The curvature of the energy in N for hard-core bosons on two triangles that share a side

The bonds ⟨ij⟩ are 1–2, 1–3, 2–3, 2–4, 3–4. N bosons, at most one to a site, have H = Σ [V nᵢnⱼ − t(bᵢ†bⱼ + bⱼ†bᵢ)]. With E(N) the lowest eigenvalue, is G = E(N + 1) + E(N − 1) − 2E(N) positive?
  (a) N = 2; t = 3; V = −4
  (b) N = 2; t = 2 on 2–3 and 1 elsewhere; V = 4 on 2–3 and −2 elsewhere
  (c) N = 2; t = 1; V = 6

Bounds are rounded outwards (lower ones down, upper ones up). Percentages come from the rounded numbers as printed.

(a) Take N = 1. No off-diagonal element is positive, so by Perron–Frobenius some ground state is nonnegative and has every symmetry. Up to the site permutations (1 4) and (2 3), the amplitudes (with their weights) are ψ₁ on 1000 (2), ψ₂ on 0100 (2). The weight w counts the configurations that share an amplitude. H is symmetric for the squared norm Σ wψ², and ⟨H⟩ = Σ wψ(Hψ)/Σ wψ². On the amplitudes, H acts as
  (Hψ)₁ = −6ψ₂
  (Hψ)₂ = −6ψ₁ − 3ψ₂
For any positive ψ, the lowest level is a weighted average of the entry-by-entry ratios Hψ/ψ, as the overlap of ψ with that nonnegative ground state shows. So the least ratio is a lower bound (Barta), while ⟨H⟩ is an upper bound. ψ = (25, 32) gives Hψ = (−192, −246), with ratios of about −7.68, −7.69. The least gives E(1) ≥ −123/16 = −7.6875, and ⟨H⟩ = (−9600 − 15744)/(1250 + 2048) ≤ −7.6846.

Take N = 2. The amplitudes (with their weights) are ψ₁ on 1100 (4), ψ₂ on 1001 (1), ψ₃ on 0110 (1). Now
  (Hψ)₁ = −7ψ₁ − 3ψ₂ − 3ψ₃
  (Hψ)₂ = −12ψ₁
  (Hψ)₃ = −12ψ₁ − 4ψ₃
ψ = (18, 16, 23) gives Hψ = (−243, −216, −308), with ratios of about −13.5, −13.5, −13.39. The least gives E(2) ≥ −27/2 = −13.5, and ⟨H⟩ = (−17496 − 3456 − 7084)/(1296 + 256 + 529) ≤ −13.4723.

Take N = 3. The amplitudes (with their weights) are ψ₁ on 1110 (2), ψ₂ on 1101 (2). Now
  (Hψ)₁ = −12ψ₁ − 6ψ₂
  (Hψ)₂ = −6ψ₁ − 11ψ₂
ψ = (25, 23) gives Hψ = (−438, −403), with ratios of about −17.52, −17.52. The least gives E(3) ≥ −403/23 ≥ −17.5218, and ⟨H⟩ = (−21900 − 18538)/(1250 + 1058) ≤ −17.5207.

Hence G ≥ −17.5218 − 7.6875 − 2·(−13.4723) = 1.7353 and G ≤ −17.5207 − 7.6846 − 2·(−13.5) = 1.7947, a range of 3.4% of the uncertified numerical value 1.740. So G > 0, and at any chemical potential μ strictly between −5.7848 and −4.0495, E − μN is lower at N = 2 than at 1 or 3.

(b) Take N = 1. Up to the site permutations (1 4) and (2 3), the amplitudes (with their weights) are ψ₁ on 1000 (2), ψ₂ on 0100 (2). Now
  (Hψ)₁ = −2ψ₂
  (Hψ)₂ = −2ψ₁ − 2ψ₂
ψ = (13, 21) gives Hψ = (−42, −68), with ratios of about −3.23, −3.24. The least gives E(1) ≥ −68/21 ≥ −3.2381, and ⟨H⟩ = (−1092 − 2856)/(338 + 882) = −987/305 ≤ −3.2360.

Take N = 2. The amplitudes (with their weights) are ψ₁ on 1100 (4), ψ₂ on 1001 (1), ψ₃ on 0110 (1). Now
  (Hψ)₁ = −4ψ₁ − ψ₂ − ψ₃
  (Hψ)₂ = −4ψ₁
  (Hψ)₃ = −4ψ₁ + 4ψ₃
ψ = (39, 30, 17) gives Hψ = (−203, −156, −88), with ratios of about −5.21, −5.2, −5.18. The least gives E(2) ≥ −203/39 ≥ −5.2052, and ⟨H⟩ = (−31668 − 4680 − 1496)/(6084 + 900 + 289) ≤ −5.2033.

Take N = 3. The amplitudes (with their weights) are ψ₁ on 1110 (2), ψ₂ on 1101 (2). Now
  (Hψ)₁ = −2ψ₂
  (Hψ)₂ = −2ψ₁ − 6ψ₂
ψ = (10, 33) gives Hψ = (−66, −218), with ratios of about −6.6, −6.61. The least gives E(3) ≥ −218/33 ≥ −6.6061, and ⟨H⟩ = (−1320 − 14388)/(200 + 2178) = −7854/1189 ≤ −6.6055.

Hence G ≥ −6.6061 − 3.2381 − 2·(−5.2033) = 0.5624 and G ≤ −6.6055 − 3.236 − 2·(−5.2052) = 0.5689, a range of 1.2% of the numerical value 0.565. So G > 0, and at any chemical potential μ strictly between −1.9652 and −1.4028, E − μN is lower at N = 2 than at 1 or 3.

(c) Take N = 1. Up to the site permutations (1 4) and (2 3), the amplitudes (with their weights) are ψ₁ on 1000 (2), ψ₂ on 0100 (2). Now
  (Hψ)₁ = −2ψ₂
  (Hψ)₂ = −2ψ₁ − ψ₂
ψ = (25, 32) gives Hψ = (−64, −82), with ratios of about −2.56, −2.56. The least gives E(1) ≥ −41/16 = −2.5625, and ⟨H⟩ = (−3200 − 5248)/(1250 + 2048) = −4224/1649 ≤ −2.5615.

Take N = 2. The amplitudes (with their weights) are ψ₁ on 1100 (4), ψ₂ on 1001 (1), ψ₃ on 0110 (1). Now
  (Hψ)₁ = 5ψ₁ − ψ₂ − ψ₃
  (Hψ)₂ = −4ψ₁
  (Hψ)₃ = −4ψ₁ + 6ψ₃
ψ = (3, 15, 2) gives Hψ = (−2, −12, 0), with ratios of about −0.67, −0.8, 0. The least gives E(2) ≥ −4/5 = −0.8, and ⟨H⟩ = (−24 − 180)/(36 + 225 + 4) = −204/265 ≤ −0.7698.

Take N = 3. The amplitudes (with their weights) are ψ₁ on 1110 (2), ψ₂ on 1101 (2). Now
  (Hψ)₁ = 18ψ₁ − 2ψ₂
  (Hψ)₂ = −2ψ₁ + 11ψ₂
ψ = (4, 15) gives Hψ = (42, 157), with ratios of about 10.5, 10.47. The least gives E(3) ≥ 157/15 ≥ 10.4666, and ⟨H⟩ = (336 + 4710)/(32 + 450) = 2523/241 ≤ 10.4689.

Hence G ≥ 10.4666 − 2.5625 − 2·(−0.7698) = 9.4437 and G ≤ 10.4689 − 2.5615 − 2·(−0.8) = 9.5074, a range of 0.67% of the numerical value 9.451. So G > 0, and at any chemical potential μ strictly between 1.7927 and 11.2364, E − μN is lower at N = 2 than at 1 or 3.